How low can the lattice energy of rigid-ion Cs₂BeF₄ be, over all crystal structures?

Ions are modelled as classical hard spheres with central point charges: Cs⁺ of radius 1.7 Å, Be²⁺ of radius 0.35 Å and F⁻ of radius 1.35 Å. Two ions that don't overlap have the energy Z_i Z_j/r, with r in Å, so the unit is e²/(4πε₀ Å), about 14.4 eV. The radii only define a model, which needn't reproduce a real compound. Bound E₀, the infimum of the Ewald energy per formula unit over all periodic arrangements with the composition Cs₂BeF₄, at any density and with any cell.

Bounds are rounded outwards (lower ones down, upper ones up), and the separate crystals' energies up. Gaps come from the printed bounds, as does the final percentage saved, which is rounded up.

Onsager spreads each charge over its ion's surface. By Newton's theorem no pair energy changes, and the total with the self-energies Z²/(2R) is a nonnegative field energy. So E₀ ≥ −(2/1.7 + 4/0.35 + 4/1.35)/2 ≈ −(1.1765 + 11.4286 + 2.963)/2 ≥ −7.79. Shells of like sign may overlap, since that only lowers their repulsion. So the cations' shells can grow by δ if the anions' shrink by δ. The best δ solves 2/(1.7 + δ)² + 4/(0.35 + δ)² = 4/(1.35 − δ)², and δ = 0.52 gives E₀ ≥ −(2/2.22 + 4/0.87 + 4/0.83)/2 ≈ −(0.9009 + 4.5977 + 4.8193)/2 ≥ −5.16.

The contact distances are Cs–Cs 3.4, Cs–Be 2.05, Cs–F 3.05, Be–Be 0.7, Be–F 1.7, F–F 2.7, and the radius ratios are 1.26 and 0.26. Each structure type (or its antitype) below has its free parameters tuned within a range and is shrunk until ions touch. Only the nearest shells are listed.
type | F around Cs | F around Be | touching, to 0.5% | volume (Å³) | E, at most
K₂NiF₄ (c/a = 3.29) | 9 at 3.05, 4 at 5.03 | 2 at 1.84, 4 at 2.15 | Cs–F | 130 | −3.588
spinel | 6 at 3.05, 6 at 4.88 | 4 at 2.19, 12 at 4.71 | Cs–F | 189 | −3.179
The first is I4/mmm with a = 4.291 and c/a = 3.291, Cs at (0, 0, 0.346), Be at (0, 0, 0), F at (0, 1/2, 0) and (0, 0, 0.13). Separate crystals, 2 CsF (CsCl type, −0.5779 each) + BeF₂ (ideal cristobalite type, −2.6196), give −3.775, which is lower.
The K₂NiF₄ type lies 1.572 above the better smearing bound. Overlapping shells account (from unrounded values) for 0.5% (Cs–Cs), and field energy for the rest.

More generally, replace each pair energy by a smooth h_ij(r) that is no larger beyond contact. If the matrix of Fourier transforms ĥ_ij(k) is positive semidefinite, the sum of h over all pairs and self-pairs is a sum of squares over k, so E₀ ≥ −[2h_CsCs(0) + h_BeBe(0) + 4h_FF(0)]/2. A semidefinite program takes h_ij as a Gaussian-smoothed pair energy plus a polynomial in r² times a Gaussian, and interval arithmetic verifies it. Its dual is the relaxed optimum, a set of neighbour shells (uncertified, and counted only above 0.02 neighbours) that no crystal need have. Gaps are relative to the best lattice energy found.
method | F touching Cs | F touching Be | h_CsCs(0), h_BeBe(0), h_FF(0) | lower bound | gap | seconds (per Gaussian width)
ionic radii | – | – | 0.588, 11.429, 0.741 | −7.79 | 106% | –
shifted radii | – | – | 0.450, 4.598, 1.205 | −5.16 | 37% | –
degree 3 | 1.8 | 10 | 0.420, 3.521, 1.175 | −4.531 | 20% | 0.3
degree 7 | 3.61 | 8.31 | 0.3945, 3.3227, 1.1521 | −4.361 | 16% | 0.7
degree 15 | 3.29 | 8.26 | 0.390, 3.316, 1.148 | −4.344 | 15% | 1.4
degree 23 | 3.28 | 8.26 | 0.3895, 3.3160, 1.1476 | −4.343 | 15% | 3.4
So −4.343 ≤ E₀ ≤ −3.775.

nearest shells | relaxed optimum | K₂NiF₄ type
Cs around Cs | 0.73 at 5.41 | 4 at 4.07, 4 at 4.29
Be around Cs | 3.17 at 4.06, 6.31 at 6.09 | 4 at 3.73, 1 at 4.89
F around Cs | 3.28 at 3.05, 5.48 at 4.71 | 9 at 3.05, 4 at 5.03
Be around Be | 9.88 at 2.74, 3.37 at 3.32 | 4 at 4.29, 4 at 6.07
F around Be | 8.26 at 1.70, 23.9 at 3.27 | 2 at 1.84, 4 at 2.15
F around F | 12.7 at 2.70, 11 at 4.18 | 4 at 2.82, 2 at 3.03
Without the hard cores between like charges, the bound falls to −4.619, and the optimum has F–F pairs at 2.18.

So forming Cs₂BeF₄ from the separate crystals above can save at most 16% of their lattice energy.